A lower bound worked in full for H₂CCHNH, (3e, 3o)

The model geometry is planar Cs, with these bond lengths in Å: C1–N 1.31; C1–C2 1.40; N–H1 1.02; C1–H2 1.10; C2–H3 1.09; C2–H4 1.09. Angles: N–C1–C2 127°, H2–C1–C2 117°, H3–C2–C1 121°, H4–C2–C1 121°, H1–N–C1 110°. Dihedrals: N–C1–C2–H3 180°, H1–N–C1–C2 0°. H is the Coulomb Hamiltonian of 3 electrons in the 3 natural orbitals of a ²A″ CASSCF/def2-SVP solution, with 10 inner orbitals (10 a′) kept full.

Orbitals (Cs labels; main atomic weights):
1 (a″): π(C1–N, C1–C2); C1 2p 48%, N 2p 35%
2 (a″): nonbonding π; C2 2p 61%, N 2p 38%
3 (a″): π*(C1–N, C1–C2); C1 2p 52%, N 2p 27%

With E_pq = Σ_σ a†_pσ a_qσ, and leaving out the constant energy of the nuclei and inner orbitals, H = Σ h_pq E_pq + ½ Σ (pq|rs)(E_pq E_rs − δ_qr E_ps). The integrals below, rounded to whole millihartrees (mEh), define this finite model, whose lower bounds say nothing about the continuum. Those not related to them by permutation symmetry are zero.
h₁₁ = −1196, h₂₂ = −966, h₃₃ = −806, h₁₂ = 41, h₁₃ = −33, h₂₃ = −59
(11|11) = 426, (22|22) = 410, (33|33) = 451, (11|22) = 364, (11|33) = 429, (22|33) = 375
(12|12) = 109, (13|13) = 102, (23|23) = 105
(11|12) = −40, (11|13) = 29, (11|23) = 45, (12|13) = 31, (12|22) = 12, (12|23) = −100, (12|33) = −30, (13|22) = −43, (13|23) = −21, (13|33) = 33, (22|23) = −13, (23|33) = 38

Enclose its lowest doublet energy E by a trial state and a certificate short enough to check.

Energy bounds are rounded outwards (lower ones down, upper ones up), and floors on eigenvalues and the certificate's constant are rounded down. Gaps come from the printed energies.

The determinant Φ with occupations |210⟩ has E₀ = 2h₁₁ + h₂₂ + (11|11) + 2(11|22) − (12|12) = −2313. These orthogonal functions have its spin:
E₂₁E₃₂Φ, with squared norm 2 and coupling to Φ −h₁₃ − (11|13) + 2(12|23) − (13|22) = −153
E₃₁²Φ/2, with coupling to Φ (13|13) = 102, lies −2h₁₁ + 2h₃₃ − (11|11) + (33|33) − 2(11|22) + 2(22|33) + (12|12) − (23|23) = 831 above it
E₂₁E₃₁Φ, with coupling to Φ (12|13) = 31
On Φ and these, H − E₀ has the lower triangle [0; −153, 1037; 102, 143, 831; 31, −67, −34, 630]. The coefficients 1, 0.15, −0.14, −0.04 give E ≤ −2313 − 41.8947/1.0662 ≤ −2352.29. Full CI, which is numerically exact, gives E ≤ −2360.123, so the correlation energy E₀ − E is 47.123 mEh.

On 3 electrons, H is a sum over pairs of K = (h + h′)/2 + v, where h and h′ act on the pair's two electrons and v is their repulsion. A doublet has on average 1.5 singlet and 1.5 triplet pairs. Each costs at least K's lowest eigenvalue for its spin (the D condition). The normalized pair 11 has 2×(−1196)/2 + 426 = −770.0, and 12 has (−1196 − 966)/2 + 364 ± 109. Here are K's blocks, as rounded lower triangles, each with a floor on its eigenvalues that was proved by exact elimination.
Singlet 11, 12, 13, 22, 23, 33: [−770.0; −27.6, −608.0; 17.7, 46.5, −470.0; 109.0, 46.0, −141.4, −556.0; 43.8, −159.5, −30.5, −60.1, −406.0; 102.0, −29.7, 23.3, 105.0, 12.0, −355.0] ≥ −849.9
Triplet 12, 13, 23: [−826.0; −15.5, −674.0; −40.5, 11.5, −616.0] ≥ −834.7
So E ≥ −1.5×849.9 − 1.5×834.7 = −2526.9, a gap of 354% of the correlation energy.

Holes give the Q condition. The full shell has the Fock elements F₁₁ = −1196 + 426 + 2×364 − 109 + 2×429 − 102 = 605, F₂₂ = −966 + 410 + 2×364 − 109 + 2×375 − 105 = 708, F₃₃ = −806 + 451 + 2×429 − 102 + 2×375 − 105 = 1046, F₁₂ = −26, F₁₃ = 43 and F₂₃ = 25, and the energy tr(h + F) = −609. Its 3 holes have −F for h and the same repulsion, and form 1.5 singlet and 1.5 triplet pairs.
Singlet 11, 12, 13, 22, 23, 33: [−179.0; −38.2, −183.5; 10.6, 63.5, −294.5; 109.0, 35.4, −141.4, −298.0; 43.8, −164.5, −38.0, −36.1, −397.0; 102.0, −29.7, 16.3, 105.0, 36.1, −595.0] ≥ −655.7
Triplet 12, 13, 23: [−401.5; 1.5, −498.5; −35.5, 4.0, −607.0] ≥ −613.2
So E ≥ −609 − 1.5×655.7 − 1.5×613.2 ≥ −2512.4, a gap of 323%.

Subtracting squares first does better. Let γ_pq = ⟨E_pq⟩ and Γ_pq,rs = Σ_στ ⟨a†_pσ a†_qτ a_sτ a_rσ⟩ = Γ_qp,sr = Γ_rs,pq in a real state, so that ⟨H⟩ = Σ h_pq γ_pq + ½ Σ (pr|qs) Γ_pq,rs. ‖B‖² is ⟨B†B⟩ summed over any spin components, and P†_pq = a†_p↑a†_q↓ + a†_q↑a†_p↓ (one term if p = q).
s₁ = ‖P†₁₁ − 0.85P†₁₂ + 0.3P†₂₃ + 0.21P†₃₃‖² = 2.6691 − 1.7225γ₁₁ − 0.8125γ₂₂ − 0.1341γ₃₃ + 1.7γ₁₂ + 0.51γ₁₃ − 0.126γ₂₃ + 0.5Γ₁₁,₁₁ + 0.7225Γ₁₂,₁₂ + 0.7225Γ₁₂,₂₁ + 0.09Γ₂₃,₂₃ + 0.09Γ₂₃,₃₂ + 0.02205Γ₃₃,₃₃ − 1.7Γ₁₁,₁₂ + 0.6Γ₁₁,₂₃ + 0.21Γ₁₁,₃₃ − 0.51Γ₁₂,₂₃ − 0.51Γ₁₂,₃₂ − 0.357Γ₁₂,₃₃ + 0.126Γ₂₃,₃₃
s₂ = ‖P†₁₂ + 0.9P†₁₁ − 0.26P†₂₃ + 0.15P†₃₃‖² = 2.9677 − 1.81γ₁₁ − 1.0676γ₂₂ − 0.0901γ₃₃ − 1.8γ₁₂ + 0.52γ₁₃ + 0.078γ₂₃ + 0.405Γ₁₁,₁₁ + Γ₁₂,₁₂ + Γ₁₂,₂₁ + 0.0676Γ₂₃,₂₃ + 0.0676Γ₂₃,₃₂ + 0.01125Γ₃₃,₃₃ + 1.8Γ₁₁,₁₂ − 0.468Γ₁₁,₂₃ + 0.135Γ₁₁,₃₃ − 0.52Γ₁₂,₂₃ − 0.52Γ₁₂,₃₂ + 0.3Γ₁₂,₃₃ − 0.078Γ₂₃,₃₃
s₃ = ‖P†₂₂ + 0.64P†₁₁ + 0.12P†₃₃ + 0.08P†₁₂‖² = 1.4368 − 0.416γ₁₁ − 1.0064γ₂₂ − 0.0144γ₃₃ − 0.2624γ₁₂ + 0.2048Γ₁₁,₁₁ + 0.0064Γ₁₂,₁₂ + 0.0064Γ₁₂,₂₁ + 0.5Γ₂₂,₂₂ + 0.0072Γ₃₃,₃₃ + 0.1024Γ₁₁,₁₂ + 0.64Γ₁₁,₂₂ + 0.0768Γ₁₁,₃₃ + 0.16Γ₁₂,₂₂ + 0.0192Γ₁₂,₃₃ + 0.12Γ₂₂,₃₃
s₄ = ‖P†₁₃ + 0.58P†₁₂ − 0.21P†₁₁ − 0.21P†₂₃‖² = 2.8051 − 1.3805γ₁₁ − 0.3805γ₂₂ − 1.0441γ₃₃ + 0.6636γ₁₂ + 0.6636γ₁₃ − 1.16γ₂₃ + 0.02205Γ₁₁,₁₁ + 0.3364Γ₁₂,₁₂ + 0.3364Γ₁₂,₂₁ + Γ₁₃,₁₃ + Γ₁₃,₃₁ + 0.0441Γ₂₃,₂₃ + 0.0441Γ₂₃,₃₂ − 0.2436Γ₁₁,₁₂ − 0.42Γ₁₁,₁₃ + 0.0882Γ₁₁,₂₃ + 1.16Γ₁₂,₁₃ − 0.2436Γ₁₂,₂₃ + 1.16Γ₁₂,₃₁ − 0.2436Γ₁₂,₃₂ − 0.42Γ₁₃,₂₃ − 0.42Γ₁₃,₃₂
s₅ = ‖P†₁₁ − 0.68P†₂₂ + 0.19P†₃₃ + 0.14P†₁₂‖² = 1.5377 − 1.0196γ₁₁ − 0.482γ₂₂ − 0.0361γ₃₃ − 0.0896γ₁₂ + 0.5Γ₁₁,₁₁ + 0.0196Γ₁₂,₁₂ + 0.0196Γ₁₂,₂₁ + 0.2312Γ₂₂,₂₂ + 0.01805Γ₃₃,₃₃ + 0.28Γ₁₁,₁₂ − 0.68Γ₁₁,₂₂ + 0.19Γ₁₁,₃₃ − 0.1904Γ₁₂,₂₂ + 0.0532Γ₁₂,₃₃ − 0.1292Γ₂₂,₃₃
s₆ = ‖P†₁₂ − 0.58P†₁₃ + 0.3P†₁₁ − 0.27P†₂₃‖² = 2.9086 − 1.4264γ₁₁ − 1.0729γ₂₂ − 0.4093γ₃₃ − 0.9132γ₁₂ + 0.888γ₁₃ + 1.16γ₂₃ + 0.045Γ₁₁,₁₁ + Γ₁₂,₁₂ + Γ₁₂,₂₁ + 0.3364Γ₁₃,₁₃ + 0.3364Γ₁₃,₃₁ + 0.0729Γ₂₃,₂₃ + 0.0729Γ₂₃,₃₂ + 0.6Γ₁₁,₁₂ − 0.348Γ₁₁,₁₃ − 0.162Γ₁₁,₂₃ − 1.16Γ₁₂,₁₃ − 0.54Γ₁₂,₂₃ − 1.16Γ₁₂,₃₁ − 0.54Γ₁₂,₃₂ + 0.3132Γ₁₃,₂₃ + 0.3132Γ₁₃,₃₂

In ⟨H⟩ − 97.1s₁ − 36.4s₂ − 200.8s₃ − 86s₄ − 48.3s₅ − 38s₆, these coefficients change:
constant: −2.6691×97.1 − 2.9677×36.4 − 1.4368×200.8 − 2.8051×86 − 1.5377×48.3 − 2.9086×38 ≥ −1081.74
γ₁₁: −1196 + 1.7225×97.1 + 1.81×36.4 + 0.416×200.8 + 1.3805×86 + 1.0196×48.3 + 1.4264×38 ≈ −657.16
γ₂₂: −966 + 0.8125×97.1 + 1.0676×36.4 + 1.0064×200.8 + 0.3805×86 + 0.482×48.3 + 1.0729×38 ≈ −549.39
γ₃₃: −806 + 0.1341×97.1 + 0.0901×36.4 + 0.0144×200.8 + 1.0441×86 + 0.0361×48.3 + 0.4093×38 ≈ −679.72
γ₁₂: 82 − 1.7×97.1 + 1.8×36.4 + 0.2624×200.8 − 0.6636×86 + 0.0896×48.3 + 0.9132×38 ≈ 17.1
γ₁₃: −66 − 0.51×97.1 − 0.52×36.4 − 0.6636×86 − 0.888×38 ≈ −225.26
γ₂₃: −118 + 0.126×97.1 − 0.078×36.4 + 1.16×86 − 1.16×38 ≈ −52.92
Γ₁₁,₁₁: 213 − 0.5×97.1 − 0.405×36.4 − 0.2048×200.8 − 0.02205×86 − 0.5×48.3 − 0.045×38 ≈ 80.83
Γ₁₂,₁₂: 364 − 0.7225×97.1 − 36.4 − 0.0064×200.8 − 0.3364×86 − 0.0196×48.3 − 38 ≈ 188.28
Γ₁₂,₂₁: 109 − 0.7225×97.1 − 36.4 − 0.0064×200.8 − 0.3364×86 − 0.0196×48.3 − 38 ≈ −66.72
Γ₁₃,₁₃: 429 − 86 − 0.3364×38 ≈ 330.22
Γ₁₃,₃₁: 102 − 86 − 0.3364×38 ≈ 3.22
Γ₂₂,₂₂: 205 − 0.5×200.8 − 0.2312×48.3 ≈ 93.43
Γ₂₃,₂₃: 375 − 0.09×97.1 − 0.0676×36.4 − 0.0441×86 − 0.0729×38 ≈ 357.24
Γ₂₃,₃₂: 105 − 0.09×97.1 − 0.0676×36.4 − 0.0441×86 − 0.0729×38 ≈ 87.24
Γ₃₃,₃₃: 225.5 − 0.02205×97.1 − 0.01125×36.4 − 0.0072×200.8 − 0.01805×48.3 ≈ 220.63
Γ₁₁,₁₂: −80 + 1.7×97.1 − 1.8×36.4 − 0.1024×200.8 + 0.2436×86 − 0.28×48.3 − 0.6×38 ≈ −16.39
Γ₁₁,₁₃: 58 + 0.42×86 + 0.348×38 ≈ 107.34
Γ₁₁,₂₂: 109 − 0.64×200.8 + 0.68×48.3 ≈ 13.33
Γ₁₁,₂₃: 62 − 0.6×97.1 + 0.468×36.4 − 0.0882×86 + 0.162×38 ≈ 19.35
Γ₁₁,₃₃: 102 − 0.21×97.1 − 0.135×36.4 − 0.0768×200.8 − 0.19×48.3 ≈ 52.1
Γ₁₂,₁₃: 90 − 1.16×86 + 1.16×38 = 34.32
Γ₁₂,₂₂: 24 − 0.16×200.8 + 0.1904×48.3 ≈ 1.07
Γ₁₂,₂₃: −200 + 0.51×97.1 + 0.52×36.4 + 0.2436×86 + 0.54×38 ≈ −90.08
Γ₁₂,₃₁: 62 − 1.16×86 + 1.16×38 = 6.32
Γ₁₂,₃₂: −86 + 0.51×97.1 + 0.52×36.4 + 0.2436×86 + 0.54×38 ≈ 23.92
Γ₁₂,₃₃: −42 + 0.357×97.1 − 0.3×36.4 − 0.0192×200.8 − 0.0532×48.3 ≈ −24.68
Γ₁₃,₂₃: −60 + 0.42×86 − 0.3132×38 ≈ −35.78
Γ₁₃,₃₂: −42 + 0.42×86 − 0.3132×38 ≈ −17.78
Γ₂₂,₃₃: 105 − 0.12×200.8 + 0.1292×48.3 ≈ 87.14
Γ₂₃,₃₃: 76 − 0.126×97.1 + 0.078×36.4 ≈ 66.6
Sharing each, unrounded, among its equal moments gives new integrals, and a new K.
Singlet 11, 12, 13, 22, 23, 33: [−495.50; −5.54, −481.71; −3.74, 7.09, −335.00; 13.33, 6.80, −141.42, −362.52; 13.68, −89.40, −22.51, −37.10, −170.08; 52.10, −17.45, −32.97, 87.14, 28.38, −238.45] ≥ −505.93
Triplet 12, 13, 23: [−348.27; 0.77, −341.44; −0.68, −4.73, −344.55] ≥ −348.40
So E ≥ −1081.74 − 1.5×505.93 − 1.5×348.40 ≥ −2363.24, a gap of 6.6%, and with the short trial state −2363.24 ≤ E ≤ −2352.29.

What each square buys, with the weights optimized afresh each time:
square | E ≥ with those up to it | E ≥ with all but it
s₁ | −2481.6 | −2427.0
s₂ | −2416.1 | −2385.6
s₃ | −2384.9 | −2415.7
s₄ | −2367.4 | −2384.9
s₅ | −2367.1 | −2367.3
s₆ | −2363.2 | −2367.1

A semidefinite program over all squares of aa, a†a† and a†a (DQG) certifies −2361.850 (a gap of 3.7%, in 0.01 s). Adding T1 and T2′, the sums of two squares of cubic operators whose three-electron terms cancel, gives −2360.124 (exact but for rounding).